Kerr modes with hopping on a graph of five sites and five bonds

The a are boson annihilation operators, with no limit on the numbers n = a†a. Enclose the lowest eigenvalue E₀ of
  (a) H = −4a₁†a₁ − 4a₂†a₂ + a₃†a₃ − 4a₄†a₄ − 4a₅†a₅ + a₁†²a₁² + a₂†²a₂² + 2a₃†²a₃² + a₄†²a₄² + a₅†²a₅² − (12a₁ + 2a₂ + 3a₃ + 2a₄ + 12a₅ + 2a₂†a₁ + 2a₃†a₂ + a₄†a₂ + 2a₄†a₃ + 2a₅†a₄ + h.c.)
  (b) H = −2a₁†a₁ + 4a₂†a₂ − 2a₃†a₃ + a₁†²a₁² + a₂†²a₂² + 2a₃†²a₃² + a₄†²a₄² + 2a₅†²a₅² − (6a₁ + 6a₃ + 3a₄ + 4a₂†a₁ + 6a₃†a₂ + 6a₄†a₂ + 6a₄†a₃ + 6a₅†a₄ + h.c.)
  (c) H = −2a₁†a₁ − 2a₃†a₃ − 2a₅†a₅ + a₁†²a₁² + a₂†²a₂² + a₃†²a₃² + a₄†²a₄² + a₅†²a₅² − (12a₁ + 12a₂ + 12a₄ + 12a₅ + 4a₂†a₁ + 2a₃†a₂ + a₄†a₂ + 2a₄†a₃ + 4a₅†a₄ + h.c.)

Bounds are rounded outwards (lower ones down, upper ones up). Percentages come from the rounded numbers as printed.

(a) With |A|² = A†A, put each term that changes the n's into a square:
  2|a₁ − a₂|² = 2a₁†a₁ + 2a₂†a₂ − (2a₂†a₁ + h.c.)
  (1/3)|2a₂ − 3a₃|² = (4/3)a₂†a₂ + 3a₃†a₃ − (2a₃†a₂ + h.c.)
  |a₂ − a₄|² = a₂†a₂ + a₄†a₄ − (a₄†a₂ + h.c.)
  (1/3)|3a₃ − 2a₄|² = 3a₃†a₃ + (4/3)a₄†a₄ − (2a₄†a₃ + h.c.)
  2|a₄ − a₅|² = 2a₄†a₄ + 2a₅†a₅ − (2a₅†a₄ + h.c.)
  (6/5)|−5 + 2a₁|² = 30 + (24/5)a₁†a₁ − (12a₁ + h.c.)
  |−2 + a₂|² = 4 + a₂†a₂ − (2a₂ + h.c.)
  (1/2)|−3 + 2a₃|² = 9/2 + 2a₃†a₃ − (3a₃ + h.c.)
  |−2 + a₄|² = 4 + a₄†a₄ − (2a₄ + h.c.)
  (6/5)|−5 + 2a₅|² = 30 + (24/5)a₅†a₅ − (12a₅ + h.c.)
Since a†²a² = n(n − 1), what is left is −145/2 and a function of each whole number n:
  n₁(n₁ − 1) − (54/5)n₁ ≥ −174/5, at n₁ = 6
  n₂(n₂ − 1) − (28/3)n₂ ≥ −80/3, at n₂ = 5
  2n₃(n₃ − 1) − 7n₃ ≥ −10, at n₃ = 2
  n₄(n₄ − 1) − (28/3)n₄ ≥ −80/3, at n₄ = 5
  n₅(n₅ − 1) − (54/5)n₅ ≥ −174/5, at n₅ = 6
The squares are nonnegative, so adding all this gives E₀ ≥ −6163/30 ≥ −205.4334.

For an upper bound, take coherent states with α = (2.4, 2.2, 1.4, 2.2, 2.4), which replace each a and a† by its α. Then ⟨H⟩ = −4·5.76 − 4·4.84 + 1.96 − 4·4.84 − 4·5.76 + 33.1776 + 23.4256 + 2·3.8416 + 23.4256 + 33.1776 − 24·2.4 − 4·2.2 − 6·1.4 − 4·2.2 − 24·2.4 − 4·5.28 − 4·3.08 − 2·4.84 − 4·3.08 − 4·5.28 = −179.7104.

Hence −205.4334 ≤ E₀ ≤ −179.7104, a gap of 14% of the trial energy's depth below the vacuum (at 0).

(b) Take
  4|a₁ − a₂|² = 4a₁†a₁ + 4a₂†a₂ − (4a₂†a₁ + h.c.)
  6|a₂ − a₃|² = 6a₂†a₂ + 6a₃†a₃ − (6a₃†a₂ + h.c.)
  6|a₂ − a₄|² = 6a₂†a₂ + 6a₄†a₄ − (6a₄†a₂ + h.c.)
  (1/2)|4a₃ − 3a₄|² = 8a₃†a₃ + (9/2)a₄†a₄ − (6a₄†a₃ + h.c.)
  |2a₄ − 3a₅|² = 4a₄†a₄ + 9a₅†a₅ − (6a₅†a₄ + h.c.)
  3|−2 + a₁|² = 12 + 3a₁†a₁ − (6a₁ + h.c.)
  3|−2 + a₃|² = 12 + 3a₃†a₃ − (6a₃ + h.c.)
  |−3 + a₄|² = 9 + a₄†a₄ − (3a₄ + h.c.)
What is left is −33 and
  n₁(n₁ − 1) − 9n₁ ≥ −25, at n₁ = 5
  n₂(n₂ − 1) − 12n₂ ≥ −42, at n₂ = 6
  2n₃(n₃ − 1) − 19n₃ ≥ −55, at n₃ = 5
  n₄(n₄ − 1) − (31/2)n₄ ≥ −68, at n₄ = 8
  2n₅(n₅ − 1) − 9n₅ ≥ −15, at n₅ = 3
So E₀ ≥ −238.

For an upper bound, take coherent states with α = (2.2, 2.4, 2.2, 2.8, 1.6). Then ⟨H⟩ = −2·4.84 + 4·5.76 − 2·4.84 + 23.4256 + 33.1776 + 2·23.4256 + 61.4656 + 2·6.5536 − 12·2.2 − 12·2.2 − 6·2.8 − 8·5.28 − 12·5.28 − 12·6.72 − 12·6.16 − 12·4.48 = −201.8128.

Hence −238 ≤ E₀ ≤ −201.8128, a gap of 18% of the trial energy's depth below the vacuum (at 0).

(c) Take
  4|a₁ − a₂|² = 4a₁†a₁ + 4a₂†a₂ − (4a₂†a₁ + h.c.)
  2|a₂ − a₃|² = 2a₂†a₂ + 2a₃†a₃ − (2a₃†a₂ + h.c.)
  |a₂ − a₄|² = a₂†a₂ + a₄†a₄ − (a₄†a₂ + h.c.)
  2|a₃ − a₄|² = 2a₃†a₃ + 2a₄†a₄ − (2a₄†a₃ + h.c.)
  4|a₄ − a₅|² = 4a₄†a₄ + 4a₅†a₅ − (4a₅†a₄ + h.c.)
  (6/5)|−5 + 2a₁|² = 30 + (24/5)a₁†a₁ − (12a₁ + h.c.)
  (6/5)|−5 + 2a₂|² = 30 + (24/5)a₂†a₂ − (12a₂ + h.c.)
  (6/5)|−5 + 2a₄|² = 30 + (24/5)a₄†a₄ − (12a₄ + h.c.)
  (6/5)|−5 + 2a₅|² = 30 + (24/5)a₅†a₅ − (12a₅ + h.c.)
What is left is −120 and
  n₁(n₁ − 1) − (54/5)n₁ ≥ −174/5, at n₁ = 6
  n₂(n₂ − 1) − (59/5)n₂ ≥ −204/5, at n₂ = 6
  n₃(n₃ − 1) − 6n₃ ≥ −12, at n₃ = 3
  n₄(n₄ − 1) − (59/5)n₄ ≥ −204/5, at n₄ = 6
  n₅(n₅ − 1) − (54/5)n₅ ≥ −174/5, at n₅ = 6
So E₀ ≥ −1416/5 = −283.2.

For an upper bound, take coherent states with α = (2.5, 2.5, 2, 2.5, 2.5). Then ⟨H⟩ = −2·6.25 − 2·4 − 2·6.25 + 39.0625 + 39.0625 + 16 + 39.0625 + 39.0625 − 24·2.5 − 24·2.5 − 24·2.5 − 24·2.5 − 8·6.25 − 4·5 − 2·6.25 − 4·5 − 8·6.25 = −253.25.

Hence −283.2 ≤ E₀ ≤ −253.25, a gap of 12% of the trial energy's depth below the vacuum (at 0).